The first electron miniband of a GaAs/AlGaAs superlattice with eight layers in 37.2 nm

At zero in-plane momentum, an electron's envelope u(z) has H = −(d/dz) p (d/dz) + V, with p = (38.1/m) meV nm² for a relative mass m. These model layers repeat without end:

layer | material | d (nm) | V (meV) | m
1 | Al0.3Ga0.7As | 1.2 | 250 | 0.092
2 | GaAs | 6 | 0 | 0.067
3 | Al0.3Ga0.7As | 3.5 | 250 | 0.092
4 | GaAs | 8 | 0 | 0.067
5 | Al0.3Ga0.7As | 2.5 | 250 | 0.092
6 | GaAs | 8 | 0 | 0.067
7 | Al0.3Ga0.7As | 2 | 250 | 0.092
8 | GaAs | 6 | 0 | 0.067

Enclose miniband 1 for all Bloch vectors, in meV.

All bounds are rounded outwards (lower ones down, upper ones up). Widths, gaps and percentages come from the printed bounds.

A free (Neumann) cut lets u jump, so it can only lower the levels. A hard (Dirichlet) one forces u = 0, and can only raise them. Neither leaves any dependence on the Bloch vector. Cutting all eight interfaces leaves boxes with levels V + p(jπ/d)², from j = 0 if free and j = 1 if hard. Here p ≈ 414, 569, 414, 569, 414, 569, 414, 569 and pπ²/d² ≈ 2838, 156, 334, 87.7, 654, 87.7, 1022, 156. Rounded outwards, the free levels start 0, 0 and the hard ones 88, 88.

Cutting through the middles of layers 1, 3, 5 and 7 leaves four wells.

between layers | lowest free levels ≥ | lowest hard levels ≤
1 and 3 | 43.01 | 81.49
3 and 5 | 36.52 | 47.64, 191.93
5 and 7 | 33.26, 136.51 | 51.35
7 and 1 | 38.65 | 89.95

Sorted, these put miniband 1 in [33.26, 47.64] and miniband 2 above 36.52, which doesn't separate them.

Each level is certified by a count. A layer's solution with end values u and w gives ⟨H − E⟩ = a(u² + w²) − 2buw, where q = √(|E − V|/p), a = pq cot qd and b = pq/sin qd (hyperbolic if E < V). Adding these forms gives an exact Schur complement, a cyclic matrix in which neighbouring interfaces couple by −b (the last by +b if u is antiperiodic). So the levels below E number Σ ⌊qd/π⌋, over layers with E > V, plus that matrix's negative pivots (Wittrick–Williams).

By Floquet theory the bottom of miniband 1 is the first periodic level. At E = 36.24, with p and q unrounded in the later columns:

layer | E − V | q | qd | a | b
1 | −213.76 | 0.7184 | 0.862 | 426.655 | 305.794
2 | 36.24 | 0.2524 | 1.515 | 8.065 | 143.782
3 | −213.76 | 0.7184 | 2.515 | 301.451 | 48.457
4 | 36.24 | 0.2524 | 2.020 | −69.128 | 159.332
5 | −213.76 | 0.7184 | 1.796 | 314.381 | 101.542
6 | 36.24 | 0.2524 | 2.020 | −69.128 | 159.332
7 | −213.76 | 0.7184 | 1.437 | 333.155 | 149.892
8 | 36.24 | 0.2524 | 1.515 | 8.065 | 143.782

From the interface before layer 1, the diagonal is 434.720, 434.720, 309.516, 232.323, 245.253, 245.253, 264.027, 341.220 and the corner entry −143.782. These rounded entries have pivots 435, 220, 215, 221, 131, 166, 111, 0.63, of the same signs as the exact ones, so the count is 0 + 0 = 0 and the bottom is above 36.24.

The top of miniband 1 is the first antiperiodic level. At E = 36.89:

layer | E − V | q | qd | a | b
1 | −213.11 | 0.7174 | 0.861 | 426.418 | 305.904
2 | 36.89 | 0.2547 | 1.528 | 6.173 | 144.968
3 | −213.11 | 0.7174 | 2.511 | 301.022 | 48.571
4 | 36.89 | 0.2547 | 2.038 | −72.991 | 162.190
5 | −213.11 | 0.7174 | 1.793 | 313.997 | 101.681
6 | 36.89 | 0.2547 | 2.038 | −72.991 | 162.190
7 | −213.11 | 0.7174 | 1.435 | 332.813 | 150.031
8 | 36.89 | 0.2547 | 1.528 | 6.173 | 144.968

From the interface before layer 1, the diagonal is 432.591, 432.591, 307.195, 228.031, 241.006, 241.006, 259.822, 338.986 and the corner entry 144.968. These rounded entries have pivots 433, 216, 210, 217, 120, 155, 89.7, −0.47, of the same signs as the exact ones, so the count is 0 + 1 = 1 and the top is below 36.89.

Bisecting on the same count gives the levels for each choice of cut:

cut at | bottom ≥ | top ≤ | excess over the last row's width | time
every interface | 0 | 88 | 1.4×10⁴% | –
every barrier | 33.26 | 47.64 | 2154% | 0.4 s
middle of layer 1 only | 35.85 | 37.35 | 135% | 0.1 s on average
middle of layer 2 only | 35.56 | 37.05 | 134% | –
middle of layer 3 only | 36.069 | 37.027 | 50% | –
middle of layer 4 only | 35.46 | 38.28 | 342% | –
middle of layer 5 only | 35.77 | 40.29 | 608% | –
middle of layer 6 only | 36.24 | 40.99 | 645% | –
middle of layer 7 only | 34.69 | 39.36 | 632% | –
middle of layer 8 only | 36.10 | 37.84 | 173% | –
no cut | 36.247 | 36.885 | – | 0.2 s

The free cut in layer 7 loses about 1.6 at the bottom. Adding γu² just after it and subtracting γu² just before it changes nothing in the uncut crystal, but makes the bound 35.693 at γ = −42, 36.247 at γ = −84 and 26.355 at γ = −170 meV nm. These γ are chosen from the uncut crystal's edge state, as about half, once and twice its p(du/dz)/u ≈ −84.0 there.

With no cut, the bottom is also at most 36.248 and the top at least 36.884, so the width lies in [0.636, 0.638]. Miniband 2 starts in [41.582, 41.583], so the gap above lies in [4.697, 4.699].